Certifying the spin gap of a C₁₂H₁₂ hydrocarbon with one heptagon in the Hubbard model

The molecule is C₁₂H₁₂, with the SMILES C=CC=CC=C1C=CC=CC=C1. Its 12 carbons, numbered in that order, have one π orbital each, and the 12 bonds are 1–2–…–12 and 6–12. The Hamiltonian is H = −t Σ hᵢⱼ + U Σ nᵢ↑nᵢ↓, where hᵢⱼ = Σσ (c†ᵢσ cⱼσ + h.c.) hops along a bond. Here t = 1 and U = 3, so energies are in units of t.

For 12 π electrons in this finite lattice model, E(S) is the lowest energy with total spin S. Which spin lies lowest, and by how much?

Bounds are rounded outwards (lower ones down, upper ones up). Gaps and ratios come from the rounded numbers.

The Hückel levels are −2.146, −1.751, −1.434, −1.247, −0.883, −0.110, 0.445, 0.518, 1.066, 1.666, 1.802 and 2.073, so 12 free electrons close a shell below a gap of 0.555. Atom by atom, the frontier orbitals are (0.49, 0.05, −0.49, −0.11, 0.47, 0.16, −0.23, −0.18, 0.21, 0.21, −0.18, −0.23) at −0.110 and (0, 0, 0, 0, 0, 0, 0.52, −0.23, −0.42, 0.42, 0.23, −0.52) at 0.445. The odd ring on atoms 6, 7, 8, 9, 10, 11 and 12 puts the graph outside Lieb's theorem. The table has the first four of the seven possible spins.

S | multiplets | free electrons | E(S) ≤ (Lanczos vector)
0 | 226,512 | −15.14 | −8.174
1 | 382,239 | −14.59 | −7.929
2 | 196,625 | −13.19 | −7.040
3 | 44,044 | −10.87 | −5.800

The trial states suggest Δ = E(1) − E(0) ≈ 0.245, but a positive lower bound on Δ needs a lower bound on E(1) above −8.174. We minimize ⟨H⟩ over moments for which ⟨A†B⟩ is a positive semidefinite matrix, and verify the dual solution in interval arithmetic. The sector enters as ⟨A†Z⟩ = 0 for Z = Σnᵢ − 12 and the total Sᶻ − S and S⁺, which annihilate a multiplet's top state. Moments are averaged over the symmetry (7↔12, 8↔11, 9↔10). Rung 0 draws A and B from 1, cᵢσ, nᵢ, nᵢ↑nᵢ↓, cᵢ↑cᵢ↓ and the spins Sᵢ, and each later rung adds a family, all together with adjoints, spin-rotated images and i ↔ j.

rung | added | moments | seconds | E(0) ≥ | E(1) ≥ | Δ ≥ | Δ ≤
0 | – | 309 and 564 | 0.5 | −14.986 | −14.553 | −6.379 | 7.057
1 | nᵢ↓cᵢ↑ on the 12 atoms | 432 and 810 | 0.9 | −9.234 | −8.856 | −0.682 | 1.305
2 | Sᶻᵢcⱼ↑ + S⁻ᵢcⱼ↓ on the 12 bonds | 859 and 1689 | 4.4 | −8.668 | −8.396 | −0.222 | 0.739
3 | Sᶻᵢcₖ↑ + S⁻ᵢcₖ↓ on the 13 pairs i, k two bonds apart | 1578 and 3258 | 24 | −8.485 | −8.280 | −0.106 | 0.556
4 | c†ᵢσ cⱼσ′ and cᵢσ cⱼσ′ on the 12 bonds | 2020 and 4420 | 50 | −8.479 | −8.274 | −0.100 | 0.550

No rung proves Δ > 0: the last leaves 0.345 between the bounds on E(1), which is 1.4 times the expected gap. The differences of each rung's two lower bounds, 0.378, 0.272, 0.205 and 0.205 from rung 1 on, are only estimates. At rung 2, a rotation-invariant mixture with only ⟨S²⟩ ≥ 2 has 859 moments and gives E(1) ≥ −8.683, a loss of 0.287. Keeping Sᶻ = 1 but dropping the condition on S⁺ gives −8.401, a loss of 0.005.

Some uncertified moments at rung 4, beside the symmetry-averaged trial states', are:

moment | S = 0, optimum | S = 0, trial | S = 1, optimum | S = 1, trial
⟨Sᶻ₁⟩ | 0.000 | 0.000 | 0.206 | 0.181
⟨Sᶻ₂⟩ | 0.000 | 0.000 | −0.046 | −0.080
⟨Sᶻ₃⟩ | 0.000 | 0.000 | 0.161 | 0.194
⟨Sᶻ₄⟩ | 0.000 | 0.000 | −0.013 | −0.103
⟨Sᶻ₅⟩ | 0.000 | 0.000 | 0.130 | 0.208
⟨Sᶻ₆⟩ | 0.000 | 0.000 | 0.013 | −0.108
⟨Sᶻ₇⟩ | 0.000 | 0.000 | 0.138 | 0.256
⟨Sᶻ₈⟩ | 0.000 | 0.000 | 0.044 | −0.032
⟨h₁₂⟩ | 1.340 | 1.434 | 1.253 | 1.366
⟨h₂₃⟩ | 0.952 | 0.840 | 1.020 | 0.920
⟨h₃₄⟩ | 1.201 | 1.296 | 1.059 | 1.130
⟨h₄₅⟩ | 1.056 | 0.925 | 1.159 | 1.119
⟨h₅₆⟩ | 1.096 | 1.228 | 0.931 | 0.901
⟨h₆₇⟩ | 0.868 | 0.763 | 0.941 | 0.988
⟨h₇₈⟩ | 1.232 | 1.366 | 1.067 | 0.869
⟨h₈₉⟩ | 0.958 | 0.802 | 1.089 | 1.331
electrons per orbital at −0.110 | 1.398 | 1.545 | 1.093 | 0.999
electrons per orbital at 0.445 | 0.419 | 0.259 | 0.671 | 0.980
electrons per orbital at 0.518 | 0.381 | 0.420 | 0.492 | 0.285
electrons per orbital at 1.066 | 0.167 | 0.183 | 0.176 | 0.193

For other values of U the first rungs give these lower bounds on Δ.

U | E(0) ≤ | E(1) ≤ | difference | rung 1 | rung 2
1 | −12.335 | −11.906 | 0.429 | 0.172 | 0.294
2 | −10.004 | −9.681 | 0.323 | −0.316 | −0.004
4 | −6.794 | −6.598 | 0.196 | −0.888 | −0.341
8 | −3.874 | −3.766 | 0.108 | −0.920 | −0.374
16 | −2.018 | −1.962 | 0.056 | −0.575 | −0.228